Seven bosons on Haldane's sphere at 2l = 12 with V₀ and V₂ repulsion

N = 7 bosons share the 13 orbitals of one Landau level on a sphere, a finite shell with l = 6. That is the value 2l = 2 N − 2 of Laughlin's ν = 1/2 state. With n_m the number of pairs of angular momentum 2l − m (m even), and Haldane's pseudopotentials V_m as coefficients,
H = n₀ + 0.1 n₂.
Bound the ground-state energy E.

Bounds are rounded outwards (lower ones down, upper ones up), and the certificate's constant down. Gaps come from the printed numbers.

The 7 numbers n_m ≥ 0 sum to 21. Spread evenly over the pair states they give 6.25, the mean energy of all 50,388 states. The occupations 1002000030001 of the L_z orbitals give E ≤ 3.34. An unrestricted condensate (80 ms) gives E ≤ 4.42. The best vector in 1,656 occupation states (40 ms) gives E ≤ 0.86. Gaps to the best upper bound are given as shares of the 5.39 gained below that mean.

Minimizing ⟨H⟩ over mean n_m, under conditions that every state obeys, bounds E from below. The rank-k density multipole has the square G_k = 7 + 2 Σ R_k(m) n_m ≥ 0, where the 6j symbol in R_k(m) = 13(−1)^m{6 6 12−m; 6 6 k} makes it a polynomial in x = (12 − m)(13 − m)/84 − 1: R₁ = x, R₂ = (84 x² + x − 28)/55.
The G_k with k ≤ 1 leave the bound at the trivial 0.
With G₁ and G₂ alone, the minimum 0.63 has n₂ ≈ 6.33, n₄ ≈ 10.75 and n₁₂ = 259/66, where R₂ ≈ −0.357, −0.481, 1.000 and G₁ = G₂ = 0. Dually, with rounded multipliers, every V_m ≥ 0.0803 + 0.1909 R₁ + 0.1105 R₂, and Σ R_k n_m ≥ −3.5, so E ≥ 21·0.0803 − 3.5·0.3014 ≥ 0.63.
With G₁, …, G₃ alone, the minimum 0.69 has n₂ ≈ 6.93, n₄ ≈ 9.25, n₈ = 12/13 and n₁₀ ≈ 3.90, where R₃ ≈ −0.429, 0.188, 0.062, −0.597 and G₁ = G₂ = G₃ = 0. Dually, again with rounded multipliers, every V_m ≥ 0.1179 + 0.2529 R₁ + 0.1948 R₂ + 0.0623 R₃, so E ≥ 21·0.1179 − 3.5·0.5100 ≥ 0.69.
Each row gives the bound, and the multipole that its minimum violates most, both from unrounded n_m.
conditions | E ≥ | gap | worst multipole | time
G_k, k ≤ 1 | 0.00 | 16% | G₂ = −12 | <1 ms
G_k, k ≤ 2 | 0.63 | 4.3% | G₃ = −2.2 | <1 ms
G_k, k ≤ 3 | 0.69 | 3.2% | all ≥ 0 | <1 ms

A rounded certificate for the full linear program subtracts
0.126 G₁ + 0.097 G₂ + 0.031 G₃
from H, leaving the constant −1.7780 and pair energies ≥ 0.1175. So E ≥ 21·0.1175 − 1.7780 ≥ 0.68. The best trial state's excess of 0.18 over that sits, by unrounded values, in G₃ (51%), G₂ (31%) and n₆ (15%), with the other 3% in smaller terms. The unrounded certificate, which isn't printed, proves the stronger 0.69.

In all, 0.69 ≤ E ≤ 0.86, with the lower bound from the unrounded certificate.

The mean n_m at each optimum, and the structure factor from all the unrounded n_m (uncertified):
m | x | spread evenly | linear program | best trial
0 | 0.86 | 5.77 | 0 | 0.003
2 | 0.31 | 4.85 | 6.93 | 8.51
4 | −0.14 | 3.92 | 9.25 | 4.44
6 | −0.50 | 3.00 | 0 | 3.63
8 | −0.76 | 2.08 | 0.92 | 2.65
10 | −0.93 | 1.15 | 3.90 | 1.49
12 | −1.00 | 0.23 | 0 | 0.28
G_k/7 for k = 1, …, 12, linear program: 0, 0, 0, 2.17, 1.19, 0.71, 2.12, 1.80, 2.35, 0.94, 1.20, 1.76.
Best trial: 0.00, 0.07, 0.38, 1.04, 1.62, 1.77, 1.71, 1.57, 1.52, 1.50, 1.54, 1.54.

With the same H and other fluxes:
2l | E ≥ | E ≤
10 | 1.18 | 2.17
11 | 0.90 | 1.60
12 | 0.69 | 0.86
13 | 0.51 | 0.77
The cusp E(11) + E(13) − 2E(12) lies between −0.31 and 0.99, which leaves its sign open.